Consistent marginals for the quantum East model

Each site n ∈ ℤ has a spin ½, with Pauli matrices Xₙ, Yₙ, Zₙ, and

H = Σₙ [−Xₙ + ZₙXₙ₊₁ − 0.25 Zₙ].

Bound the ground-state energy per site, e, by requiring a cluster's density matrix to look translation invariant.

Gaps and percentages come from the printed, rounded numbers, unless stated otherwise.

On sites 1, 2, 3, sharing each term equally among its copies gives

K = −(1/3) (X₁ + X₂ + X₃) + (1/2) (Z₁X₂ + Z₂X₃) − (1/12) (Z₁ + Z₂ + Z₃),

whose translates add up to H. The lowest of the 8 levels of K is −1.3543. So e ≥ −1.3543 (bounds are verified and rounded outwards). Averaged over translations, the true state has the same reduced density matrix (marginal) on sites 1, 2 and on 2, 3, and minimizing ⟨K⟩ under that condition raises the bound to −1.22285. To see what matters, each row below requires one more operator to have the same mean on all its copies in the cluster. Each was picked for its gain and simplicity, from up to 13 tried at that step.

operator | copies' means in the previous optimal density matrix | e ≥ | part of the full gain so far
Zₙ | −0.54, −0.61, 0.18 | −1.2467 | 82%
Xₙ | 0.825, 0.772, 0.836 | −1.2231 | 99.8%

The multipliers of these conditions add terms that cancel between translates. Rounded, they give the certificate

K′ = −0.05 X₁ − X₂ + 0.05 X₃ + 0.5 Z₁X₂ + 0.5 Z₂X₃ − 0.4 Z₁ + 0.15 Z₂.

The lowest of the 8 levels of K′ is −1.2265. So e ≥ −1.2265. The last row's −1.2231 uses the multipliers before rounding, and the full −1.22285 uses all the conditions, in separate certificates.

On sites 1…4, equal shares give −1.31341, and equal marginals on 1, 2, 3 and on 2, 3, 4 give −1.21868.

operator | copies' means in the previous optimal density matrix | e ≥ | part of the full gain so far | lost if only this row is dropped (from unrounded values)
Zₙ | −0.61, −0.41, −0.62, 0.18 | −1.23560 | 82% | 70%
XₙXₙ₊₁ | 0.674, 0.637, 0.689 | −1.22452 | 94% | 1%
Xₙ | 0.842, 0.839, 0.842, 0.849 | −1.22289 | 96% | 4%
ZₙXₙ₊₁ | −0.52, −0.44, −0.52 | −1.21911 | 99.5% | 4%

Rounded, the multipliers of these conditions give

K″ = −0.44 X₁ − 0.52 X₂ − 0.08 X₃ + 0.04 X₄ + 0.33 Z₁X₂ + 0.41 Z₂X₃ + 0.26 Z₃X₄ − 0.31 Z₁ − 0.05 Z₂ + 0.11 Z₃ + 0.47 X₁X₂ − 0.46 X₂X₃ − 0.01 X₃X₄.

The lowest of the 16 levels of K″ is −1.22200. So e ≥ −1.22200. The last row's −1.21911 uses the multipliers before rounding, and the full −1.21868 uses all the conditions, in separate certificates.

Matrix-product states of bond dimension χ give e ≤ −1.218269 (χ = 2) and −1.218319 (χ = 4 to 32). The best product state found has −1.183684, so the correlation energy is about 0.034635. The table's three lower bounds impose no condition, equal means for the terms of H, and equal marginals. The gap from the third to −1.218319 is given relative to the correlation energy.

cluster | states | no condition | terms of H | marginals | gap | time
1, 2 | 4 | −1.516 | −1.295 | −1.295 | 221% | 0.3 s
1, 2, 3 | 8 | −1.3543 | −1.2230 | −1.22285 | 13% | 0.01 s
1…4 | 16 | −1.31341 | −1.2206 | −1.21868 | 1.0% | 0.01 s
1…5 | 32 | −1.291 | −1.2196 | −1.218325 | 0.017% | 0.03 s
1…6 | 64 | −1.277 | −1.21915 | −1.218324 | 0.014% | 0.1 s
1…7 | 128 | −1.268 | −1.21894 | −1.218320 | 0.0029% | 3 s

Hence −1.218320 ≤ e ≤ −1.218319. The lower bound comes from the marginals on sites 1…7, by a separate certificate that is not printed. On sites 1…7, operators outside H close 99.8% of the gap left at −1.21894.

uncertified mean | optimum on 3 spins | on 7 | trial state
Xₙ | 0.847 | 0.859 | 0.859
ZₙXₙ₊₁ | −0.488 | −0.470 | −0.470
Zₙ | −0.449 | −0.442 | −0.442

The optimum has entropy under 0.01 bits on sites 1, 2, 3 but 0.14 on 1, 2, a drop that no translation-invariant state can have. On 1…7 the drop is 0.020 bits.

With coefficient g on O = Zₙ, equal marginals within sites 1…6 and freshly optimized trial states with χ ≤ 16 give:

g | e ≥ | e ≤ | product state | gap | ⟨O⟩ at the optimum | in the trial state
−0.125 | −1.275770 | −1.275753 | −1.238868 | 0.046% | −0.476 | −0.476
−0.25 | −1.218324 | −1.218319 | −1.183684 | 0.014% | −0.442 | −0.442
−0.375 | −1.165395 | −1.165393 | −1.134038 | 0.0064% | −0.404 | −0.404
−0.5 | −1.117480 | −1.117479 | −1.090592 | 0.0037% | −0.362 | −0.362
−0.75 | −1.039837 | −1.039823 | −1.025824 | 0.10% | −0.253 | −0.252